Weighted clusters for the mixed-spin (1/2, 1) Heisenberg model on the bond-decorated diamond lattice

Spins 1/2 (A sites) and 1 (B sites) sit on the infinite diamond lattice with an extra site on every bond. Its 3D cell has six sites (A1, A2, B1 to B4), and B4(1,0,0) is B4 shifted by (1,0,0) cells. Each cell's eight bonds are equivalent, with J = 1: A1–B1, A1–B2, A1–B3, A1–B4(1,0,0), A2–B1, A2–B2(0,−1,0), A2–B3(0,0,1), A2–B4.
H = Σ J Sᵢ·Sⱼ counts each bond once, with ħ = 1. Bound the ground-state energy per site, e.

Bounds are rounded outwards (lower ones down, upper ones up). Gaps and percentages come from the printed numbers.

Let c be the mean of ⟨S·S⟩ over the bonds. Then e = (4/3)c. Adding angular momenta shows 4c ≥ −5/2 on a four-arm star (A1, B1, B2, B3, B4(1,0,0)). Multiplying by 1/3 gives e ≥ −0.8334.

Any state bounds e from above. These repeat a unit along the given cell vectors, perhaps with commuting or disjoint gates on top, so that interval arithmetic can evaluate them on the infinite lattice.
optimized unit | repeated by | e ≤
six unentangled spins | (1,0,0) (0,1,0) (0,0,1) | −0.6666
six spins with 8 commuting gates exp(−iθSᶻSᶻ), one a bond, in local axes | (1,0,0) (0,1,0) (0,0,1) | −0.8131
one 11-site and one 7-site cluster | (1,0,0) (1,−1,1) (0,1,2) | −0.7713
one 11-site and one 7-site cluster joined by five 3-site gates | (1,1,3) (1,0,0) (0,1,0) | −0.8195

For Anderson's cluster bound, spread one cell's total coupling, 8 for c, over the matching terms in a cluster, to make an operator W. Averaged over its symmetry copies, ⟨W⟩ = 6e in the ground state, so e ≥ λ/6 for its lowest eigenvalue λ. The weights can be tuned, and other terms added with weights that cancel over equivalent places, since neither changes that average. These are six of 11 clusters tried with tuned weights, each the best trade-off of bound and simplicity in its size range, except V, picked as a weaker contrast:
I, B1 with its two neighbours: B1, A1, A2
II, A1 with its four neighbours: A1, B1, B2, B3, B4(1,0,0)
III, A1 with its four neighbours and one further site: A1, B1, A2, B2, B3, B4(1,0,0)
IV, B1 with its two neighbours and six further sites: B1, A1, A2, B2, B3, B4, B2(0,−1,0), B3(0,0,1), B4(1,0,0)
V, A1 with its four neighbours and four further sites: A1, B1, B2, B3, B4(1,0,0), A2, A2(1,0,0), A2(0,1,0), A2(0,0,−1)
VI, A1 with its four neighbours and six further sites: A1, B1, B2, B3, B4(1,0,0), A2(1,0,0), A2(0,1,0), A2(0,0,−1), B1(1,0,0), B1(0,1,0), B1(0,0,−1)

The table has certified lower bounds on e, with the number of free weights in brackets. The gap is from a row's best bound to the best trial state's energy, relative to that energy's magnitude, 0.8195.
cluster | sites | bonds | equal weights | tuned weights | added pair terms | added four-site terms | gap | seconds
I | 3 | 2 | −1.3334 | none free | none free | not run | 63% | <0.1
II | 5 | 4 | −0.8334 | none free | none free | none free | 1.7% | <0.1
III | 6 | 5 | −0.9064 | −0.8334 (2) | −0.8334 (4) | −0.8334 (6) | 1.7% | 0.3
IV | 9 | 8 | −0.8303 | −0.8298 (1) | −0.8242 (3) | −0.8242 (5) | 0.57% | 1
V | 9 | 8 | −1.0217 | −0.8334 (1) | none free | none free | 1.7% | 0.3
VI | 11 | 10 | −0.9181 | −0.8329 (3) | −0.8227 (9) | not run | 0.39% | 10
On VI, tuned weights close 86% of the gap from −0.9181 and added pair terms 10%.

Number the sites of IV from 1 to 9. Each row's terms share its weight evenly.
for | terms | equal weight | mean in a ground state of that W | tuned weight
c | 1–2, 1–3 | 2 | −0.601 | 2.2
c | 2–4, 2–5, 2–9, 3–6, 3–7, 3–8 | 6 | −0.630 | 5.8
Equal weights let c be −0.630 on 2–4 but −0.601 on the equivalent 1–2. Tuning gives these two terms the weights 0.97 and 1.1, and both means become −0.622 in a mixture of the tuned W's lowest states. For total Sᶻ = 4, 5, 6, 7, 8, W's lowest levels are −4.9785, −4.9785, −4.9785, −0.6732, 4.0000, and no other sector goes below the least of them. With these rounded weights, interval Cholesky factorization proves W ≥ −4.9785, so e ≥ −0.8298.

That optimum still tells apart operators that the lattice makes equivalent. Added terms equalize the set below, the best of up to four tried, using one of the two further free weights.
added terms | mean beforehand | weight
S·S on 1–4, 1–5, 1–6, 1–7, 1–8, 1–9 | 0.974 | −1.4
S·S on 4–5, 4–9, 5–9, 6–7, 6–8, 7–8 | 1.000 | 1.4
The two earlier weights are now 2.3, 5.7. With this rounding, W ≥ −4.9454, so e ≥ −0.8243, a gain of 0.0055. The table's −0.8242 comes from a separate certificate, with all three free weights tuned to seven decimals.

The best lower bound is the table's entry for VI with added pair terms, whose certificate isn't printed. So −0.8227 ≤ e ≤ −0.8195, which is 0.1529 to 0.1561 below the unentangled state's −0.6666. Quantum Monte Carlo on 1296 sites at temperature 1/20 gives an uncertified −0.8200 ± 0.0001.